A donor in an oblate valley and a parabolic well

The masses along x, y and z are 1, 1 and 0.5. In effective atomic units H = ½p_x² + ½p_y² + p_z² + 0.01z² − 1/r. Enclose E, the second level with L_z = m = 1 and even parity under z → −z, in the 3D continuum.

Bounds are rounded outwards (lower ones down, upper ones up). Gaps and percentages come from the printed numbers.

Without the attraction the spectrum starts at E₀ = 0.1, the zero-point energy of the well.

Lowering every inverse mass to 1 and dropping the harmonic term leaves a Coulomb level with n = 3, so E ≥ −1/(2·1·3²) ≥ −0.05556.

To prove E ≥ ε, show that H − ε has at most one negative eigenvalue. For a share t of the kinetic energy, write H − ε = [t(p² + λ²)/2 − 1/r] + W. The bracket is diagonal in the Sturmians, which are Coulomb functions with the common exponent λ and ⟨1/r⟩ = 1. Its entries are tλn − 1, with n = radial nodes + ℓ + 1, so only the first few are negative. W is a sum of squares ‖Xψ‖². Projecting each Xψ on a few Sturmians can only lower it, and leaves a finite matrix (Bazley–Fox).

Take t = 1, λ = 0.3 and ε = 0.00499, so that W = 0.5|p_z − 0.1iz|² + 0.005z² + 0.00001 in this sector, where |X|² means X†X. Drop the last term, which is positive. Let c₁ to c₈ be ψ's coefficients on (nℓ) = 2p, 3p, 4p, 4f, 5p, 5f, 6p, 6f. The bracket is nonnegative on all others, and on these it gives
  −0.4c₁² − 0.1c₂² + 0.2c₃² + 0.2c₄² + 0.5c₅² + 0.5c₆² + 0.8c₇² + 0.8c₈².
Projected on n ≤ 4, the term in |p_z − 0.1iz|² adds
  0.2794(c₁ − 2.310c₂ + 2.011c₃ + 3.835c₄ − 0.7458c₅ − 1.813c₆ + 0.1008c₇ + (3√15/44)c₈)²
  + 0.2962(c₂ − 3.116c₃ − 1.319c₄ + 2.556c₅ + 4.616c₆ − 0.6046c₇ − 1.583c₈)².
The term in z² adds
  0.5556(c₁ − (3/2)c₂ + (3√10/10)c₃ + (8√15/15)c₄ − (√5/10)c₅ − (2√30/15)c₆)²
  + 0.9722(c₂ − (3√10/5)c₃ − 1.180c₄ + (3√5/5)c₅ + 2.295c₆ − (2√35/35)c₇ − (8√15/35)c₈)².
The sum has the diagonal 0.435, 3.91, 8.21, 8.55, 4.37, 13.1, 1.02, 2.32. Eliminating c₈ down to c₁ gives the pivots 2.32, 0.877, 4.93, 0.661, 4.33, 0.370, 0.0079, −0.912. With only one negative pivot, E ≥ 0.00499.

Now every square is projected on n ≤ N + 1 and ℓ ≤ max ℓ + 1. The upper bound is Rayleigh–Ritz's on n ≤ N, with its own λ, and both are checked in interval arithmetic.
N | max ℓ | functions | λ | t | lower | upper | gap/binding | seconds, given λ
3 | 2 | 2 | 0.55 | 0.38 | 0.021 | 0.16 | 2.2 | 0.05
4 | 3 | 4 | 0.5 | 0.4 | 0.0289 | 0.069 | 0.63 | 0.09
6 | 5 | 9 | 0.6 | 0.28 | 0.0342 | 0.0452 | 0.17 | 0.07
8 | 7 | 16 | 0.6 | 0.28 | 0.03555 | 0.0386 | 0.048 | 0.08
11 | 10 | 30 | 0.8 | 0.17 | 0.035863 | 0.03676 | 0.014 | 0.1
15 | 14 | 56 | 0.8 | 0.17 | 0.0359434 | 0.036034 | 0.0014 | 0.1
21 | 18 | 108 | 1 | 0.11 | 0.03594938 | 0.0359581 | 1.4e-4 | 0.09
29 | 22 | 198 | 1.2 | 0.083 | 0.035949791 | 0.03595066 | 1.4e-5 | 0.2
41 | 28 | 378 | 1.5 | 0.054 | 0.035949825 | 0.035949855 | 4.7e-7 | 0.5
The binding energy obeys 0.064050145 ≤ E₀ − E ≤ 0.064050175, and relative gaps use its lower end. The earlier lower bounds fall short of the best upper one by 143% (heaviest mass) and 48% (the worked projection).

At N = 29 and ε = 0.035949791, W = 0.4585(p_x² + p_y²) + 0.9585|p_z − 0.1iz|² + 0.000415z² + 0.000140209. Without the term in p_x² + p_y², the bound is −0.27; without |p_z − 0.1iz|², the bound is 0.000; without z², the bound is 0.0339.

Keeping only the lowest angular momenta, at N = 29 and the same λ, with t searched afresh:
max ℓ | its weight in ψ at N = 41 (uncertified) | lower | upper
1 | 0.6731 | −0.008 | 0.131
3 | 0.2409 | 0.019 | 0.059
5 | 0.0646 | 0.03541 | 0.0433
7 | 0.0161 | 0.03578 | 0.0384
9 | 0.0040 | 0.035903 | 0.03675

The best Ritz function's moments (uncertified) are ⟨1/r⟩ ≈ 0.118, ⟨x² + y²⟩ ≈ 142, ⟨z²⟩ ≈ 4.74, ⟨p_x² + p_y²⟩ ≈ 0.105 and ⟨p_z²⟩ ≈ 0.0538.

Other levels, bounded the same way:
sector | level | lower | upper | level − E ≥ | ≤
m = 0, even in z | 1 | −0.370665 | −0.370659 | −0.406615 | −0.406608
m = 2, even in z | 1 | 0.029294 | 0.029296 | −0.006656 | −0.006653
m = 1, even in z | 1 | −0.050453 | −0.050450 | −0.086403 | −0.086399

Varying the coefficient of z²:
coefficient of z² | E₀ | binding at least | at most
0.0016 | 0.04 | 0.059501 | 0.059502
0.0064 | 0.08 | 0.062909 | 0.062912
0.01 | 0.1 | 0.064050 | 0.064051
0.0256 | 0.16 | 0.066433 | 0.066435